Five strictly correlated electrons in a harmonic dot

In the continuous plane, five electrons have the angle-averaged density ρ of oscillator orbitals of unit length. By radial nodes and angular momentum, the occupations are 2 in (0, 0) and 3 in (0, 1). Pairs at distance d repel with w = 1/d. V is the least mean repulsion of any plan, a joint distribution of the 5 positions with density ρ.

Bounds on V are rounded outwards (lower ones down, upper ones up), and percentages come from the printed numbers unless stated otherwise.

A first bound uses only ∫r²ρ = 2·1 + 3·2 = 8. As Σ_{i<j} d² = 5Σ|r_i|² − |Σr_i|², the mean d² of the 10 pairs is at most (1/2)·8 = 4, and since w is falling and convex in d², V is at least 10 times w at that d²: V ≥ 5.00.

Upper bounds. The mean number N(r) within r is 1, 2, … at r = 0.688, 0.984, 1.26, 1.59. Cut ρ into 2000 thin annuli of equal weight, deal them into 400 equally likely configurations, optimize each one's angles and rotate it at random. Placing electrons at N(r) = t, 1 + t, 2 + t, … for 0 < t < 1 gives V ≤ 5.9301, the zigzag t, 2 − t, 2 + t, 4 − t, 4 + t gives 5.8731, and annealing the deal gives 5.8612 (2 s).

Lower bounds. Suppose w ≥ g = u(r) + u(r′) + Σ_{l≤L} K_l(r, r′) cos lθ at all radii and mutual angles θ, where each kernel K_l is positive semidefinite. Summed over all pairs and self-pairs, its term is a sum of squared multipole moments, which average at least those of ρ (zero for l > 0). So V ≥ 4∫ρu + ½∬ρρK₀ − ½Σ∫ρK_l(r, r). A semidefinite program finds g in 18 radial splines, and interval arithmetic checks it everywhere, lowering it slightly where needed. Gaps to the best plan are relative to its repulsion:
L | unknowns | V ≥ | gap | time | g at r = r′ = 1.1
0 | 171 | 4.7095 | 20% | 4 s | 0.455
1 | 342 | 5.6777 | 3.1% | 6 s | 0.632 + 0.228 cos θ
2 | 513 | 5.8462 | 0.26% | 6 s | 0.717 + 0.338 cos θ + 0.075 cos 2θ
3 | 684 | 5.8545 | 0.11% | 11 s | 0.746 + 0.378 cos θ + 0.103 cos 2θ + 0.016 cos 3θ
4 | 855 | 5.8546 | 0.11% | 8 s | 0.746 + 0.379 cos θ + 0.104 cos 2θ + 0.016 cos 3θ
Terms of g under 0.0005 in size are left out.

So 5.8546 ≤ V ≤ 5.8612. What follows is uncertified. In the best plan, multipole fluctuations account for 7% of the unrounded gap (l = 0), 31% (l = 1), 3% (l = 2), 14% (l = 3) and 3% (l = 4). The rest is any other l, w − g on the plan's pairs, and discretization.

The bound's derivative approximates the Kantorovich potential v = δV/δρ; a trap −v would balance the repulsion. The last three columns are averages over the best plan, for an electron at r and for the count within r:
r | N(r) | ρ | v − v(2.1) | r² × outward force | distance to nearest neighbour | count's variance
0.31 | 0.20 | 0.66 | 1.79 | 0.05 | 1.3 | 0.16
0.54 | 0.61 | 0.68 | 1.63 | 0.24 | 1.3 | 0.24
0.71 | 1.07 | 0.68 | 1.46 | 0.57 | 1.2 | 0.06
0.86 | 1.55 | 0.64 | 1.29 | 0.91 | 1.2 | 0.25
0.99 | 2.02 | 0.59 | 1.14 | 1.20 | 1.3 | 0.46
1.1 | 2.43 | 0.53 | 1.00 | 1.45 | 1.3 | 0.44
1.3 | 3.14 | 0.42 | 0.764 | 1.93 | 1.3 | 0.15
1.4 | 3.47 | 0.35 | 0.650 | 2.17 | 1.4 | 0.28
1.6 | 4.02 | 0.24 | 0.438 | 2.60 | 1.4 | 0.28
1.8 | 4.42 | 0.15 | 0.247 | 2.94 | 1.5 | 0.24
2.1 | 4.78 | 0.059 | 0 | 3.30 | 1.8 | 0.17

How closely the rounded series for g follow w at r = r′ = 1.1:
θ | w | L = 1 | L = 2 | L = 4
15° | 3.482 | 0.852 | 1.108 | 1.213
30° | 1.756 | 0.829 | 1.047 | 1.126
45° | 1.188 | 0.793 | 0.956 | 1.003
60° | 0.909 | 0.746 | 0.849 | 0.868
75° | 0.747 | 0.691 | 0.740 | 0.743
90° | 0.643 | 0.632 | 0.642 | 0.642
105° | 0.573 | 0.573 | 0.565 | 0.569
120° | 0.525 | 0.518 | 0.511 | 0.521
150° | 0.471 | 0.435 | 0.462 | 0.470
180° | 0.455 | 0.404 | 0.454 | 0.455

Each program's dual is a relaxed pair distribution. In any plan 5 + 2⟨Σ_{i<j} cos lθ⟩ is a mean square, but these distributions need to keep it nonnegative only for l ≤ L:
l | L = 1 | L = 2 | L = 4 | plan
1 | 0.2 | 0.3 | 0.4 | 0.5
2 | −11 | 0.4 | 0.5 | 0.5
3 | 16 | −5 | 0.5 | 0.8
4 | 13 | 19 | 13 | 11
5 | −7 | 1.8 | 3 | 7
6 | 4 | 6 | 6 | 3

Some of the plan's configurations, as radii and angles from the outermost, with their repulsion before rounding:
1.6 at 0°, 1.4 at 98°, 1.2 at 271°, 1.1 at 184°, 0.22 at 27°: repulsion 5.95
1.8 at 0°, 1.4 at 107°, 1.1 at 275°, 0.92 at 189°, 0.38 at 33°: repulsion 5.90
2.3 at 0°, 1.3 at 98°, 1.2 at 266°, 0.78 at 181°, 0.49 at 3°: repulsion 5.72
1.8 at 0°, 1.7 at 125°, 0.88 at 287°, 0.85 at 198°, 0.58 at 61°: repulsion 5.90
2.0 at 0°, 1.4 at 134°, 1.0 at 212°, 0.72 at 298°, 0.65 at 61°: repulsion 5.87